TM gap above band 1 of a hexagonal photonic crystal of round rods, with plane group p3

Light in the plane of an infinite crystal obeys −∇²E = (2πν)² εE, for the field perpendicular to the plane, where ν is 1 over the vacuum wavelength. The cell is spanned by two unit vectors 120° apart. With centres in fractional coordinates, ε = 12 in a disc of radius 0.1 centred at (1/3, 2/3); ε = 12 in discs of radius 0.07 centred at (0, 0.8), (0.2, 0.2) and (0.8, 0); and ε = 1 elsewhere. Bound max ν₁(k) and min ν₂(k) over the Brillouin zone.

Bounds, including that on |k|, are rounded outwards (lower ones down, upper ones up). So are the percentages that bound gap/midgap, which come from the printed bounds on ν.

Wave vectors are listed in the reciprocal basis, so exp(2πi G·r) is periodic for integers G = (h, j), and |G|² = (4/3)[h² + hj + j²]. The discs fill f = π×0.1²/(√3/2) ≈ 0.03628 and 3×π×0.07²/(√3/2) ≈ 0.05333 of the cell. So ε has mean 1.986 and Fourier coefficients 11 × Σ f F S, where F = 2J₁(x)/x at x = 2π|G| × radius, and S is the mean of exp(−2πi G·r) over the centres. These are the first few, with each entry calculated from unrounded values:

G | G² | x | F | S | coefficient
(1, 0) | 4/3 | 0.73, 0.51 | 0.936, 0.968 | −0.5 − 0.866i, 0.539 | 0.120 − 0.323i
(1, 1) | 4 | 1.26, 0.88 | 0.815, 0.906 | 1, −0.064 + 0.438i | 0.291 + 0.233i
(2, 0) | 16/3 | 1.45, 1.02 | 0.759, 0.876 | −0.5 + 0.866i, −0.206 | −0.257 + 0.262i
(1, 2) | 28/3 | 1.92, 1.34 | 0.605, 0.791 | −0.5 + 0.866i, −0.436 + 0.709i | −0.323 + 0.538i
(2, 1) | 28/3 | 1.92, 1.34 | 0.605, 0.791 | −0.5 − 0.866i, −0.436 + 0.709i | −0.323 + 0.120i
(3, 0) | 12 | 2.18, 1.52 | 0.514, 0.737 | 1, −0.206 | 0.116
(2, 2) | 16 | 2.51, 1.76 | 0.393, 0.660 | 1, −0.436 + 0.709i | −0.012 + 0.274i

Write [g] for a function's matrix in the kept plane waves. Ritz's method, with [ε], gives upper bounds. By Cauchy–Schwarz, multiplication by a positive g is at least the operator that is [1/g]⁻¹ on those waves and 0 on the rest. Apply that to g = c − ε, with a constant c > 12. The omitted waves then decouple and see ε = c. So replacing [ε] by c − [1/g]⁻¹ gives lower bounds, so long as each omitted wave has |k + G|² ≥ cν².

For example, at k = (1/2, 0) keep the two waves with |k + G|² = 1/3, the next having 1. The better standing wave puts 0.0896 + 0.0313 of its square in the discs, so ν₁² ≤ (1/3)/(0.1209×12 + 0.8791×1), or ν₁ ≤ 0.379. For ν = 0.255, c ≈ 15.38, and the replacement's larger eigenvalue is c − 1/(0.1209×0.29586 + 0.8791×0.069541) ≈ 5.060, at most |k|²/ν² ≈ 5.126. So ν₁ ≥ 0.255 there.

Symmetry and time reversal leave 1/6 of the zone, a triangle with corners Γ = (0, 0), K′ = (2/3, −1/3) and K = (1/3, 1/3). There |k| ≤ 0.6667, so c = (least omitted |G| − 0.6667)²/0.59², rounded down, serves up to ν = 0.59. Where a coarse search puts the edges:

waves | next G² | c | ν₁ at K′ | ν₂ at M = (1/2, 0) | time
13 | 16/3 | 7.75 | ≤ 0.412, no lower bound | ≤ 0.428, no lower bound | 4 ms
43 | 52/3 | 35.1 | [0.383, 0.398] | [0.400, 0.418] | 12 ms
121 | 48 | 112 | [0.3937, 0.3958] | [0.4130, 0.4152] | 56 ms
349 | 388/3 | 329 | [0.39518, 0.39557] | [0.41447, 0.41495] | 0.8 s

With 349 waves, the symmetry points and corners have:

k | vacuum ν² | ν₁ | ν₂
Γ | 0, 4/3 (×6) | [0.000, 0.001] | [0.553, 0.555]
M = (1/2, 0) | 1/3 (×2) | [0.358, 0.360] | [0.414, 0.415]
K′ | 4/9 (×3) | [0.395, 0.396] | [0.425, 0.427]

The quadratic form is convex in k. So on a triangle, the top Ritz value in the centre's lowest state is greatest at a corner, and bounds ν₁ from above. Five triangles give ν₁ ≤ 0.4338:

corners | its ν there
Γ, (1/3, −1/6), (1/6, 1/6) | 0.0161, 0.2340, 0.2340
(1/6, 1/6), (1/3, −1/6), (1/3, 1/12) | 0.2318, 0.2319, 0.3031
(1/6, 1/6), (1/3, 1/12), (1/4, 1/4) | 0.2343, 0.3006, 0.3377
(1/4, 1/4), (1/3, 1/12), K | 0.3361, 0.3065, 0.4243
(1/3, −1/6), K′, K | 0.2484, 0.4327, 0.4338

For ν₂, take the lower-bound form, replace it by its tangent in k at the centre, and add a large penalty, of rank one, on its own lowest state there. The least eigenvalue is then at most ν₂², and concave in k, so it's least at a corner. Five triangles give ν₂ ≥ 0.3752:

corners | its ν there
Γ, (1/3, −1/6), (1/6, 1/6) | 0.5469, 0.4955, 0.4955
(1/6, 1/6), (1/3, −1/6), (1/3, 1/12) | 0.4996, 0.4947, 0.4601
(1/6, 1/6), (1/3, 1/12), K | 0.4986, 0.4603, 0.3961
(1/3, −1/6), (1/2, 0), K | 0.4783, 0.3944, 0.3752
(1/3, −1/6), K′, (1/2, 0) | 0.4922, 0.3983, 0.3813

Now bisect the worst cell repeatedly, each half keeping its parent's bound if that is better.

triangles | max ν₁ ≤ | min ν₂ ≥ | gap/midgap ≥ | time
1 + 1 | 0.4492 | 0.3430 | not proved | 0.3 s
5 + 5 | 0.4338 | 0.3752 | not proved | 2.0 s
20 + 20 | 0.4000 | 0.4061 | 1.5% | 7.9 s
80 + 80 | 0.3956 | 0.4143 | 4.6% | 29 s
80 + 240 | 0.3956 | 0.4144 | 4.6% | 90 s

So 0.3956 < ν < 0.4144 has no TM mode. Conversely ν₁ ≥ 0.39518 at K′ and ν₂ ≤ 0.41495 at M = (1/2, 0), which encloses both edges and limits the ratio to 4.9%. Before rounding, the cutoff's uncertainty in those two levels makes up nearly all of the enclosures' combined width. The Ritz states of ν₁ at K and ν₂ at M = (1/2, 0) hold 76% and 62% of their electric energy where ε = 12.

TE modes fill this gap: band 1 runs from 0 at Γ to above 0.581 at K′.

With 151 waves and other sizes:

radius | max ν₁ | min ν₂
0.085, 0.055 | [0.433, 0.437] | [0.457, 0.461]
0.095, 0.065 | [0.405, 0.409] | [0.426, 0.430]
0.105, 0.075 | [0.381, 0.384] | [0.398, 0.402]
0.115, 0.085 | [0.360, 0.363] | [0.373, 0.376]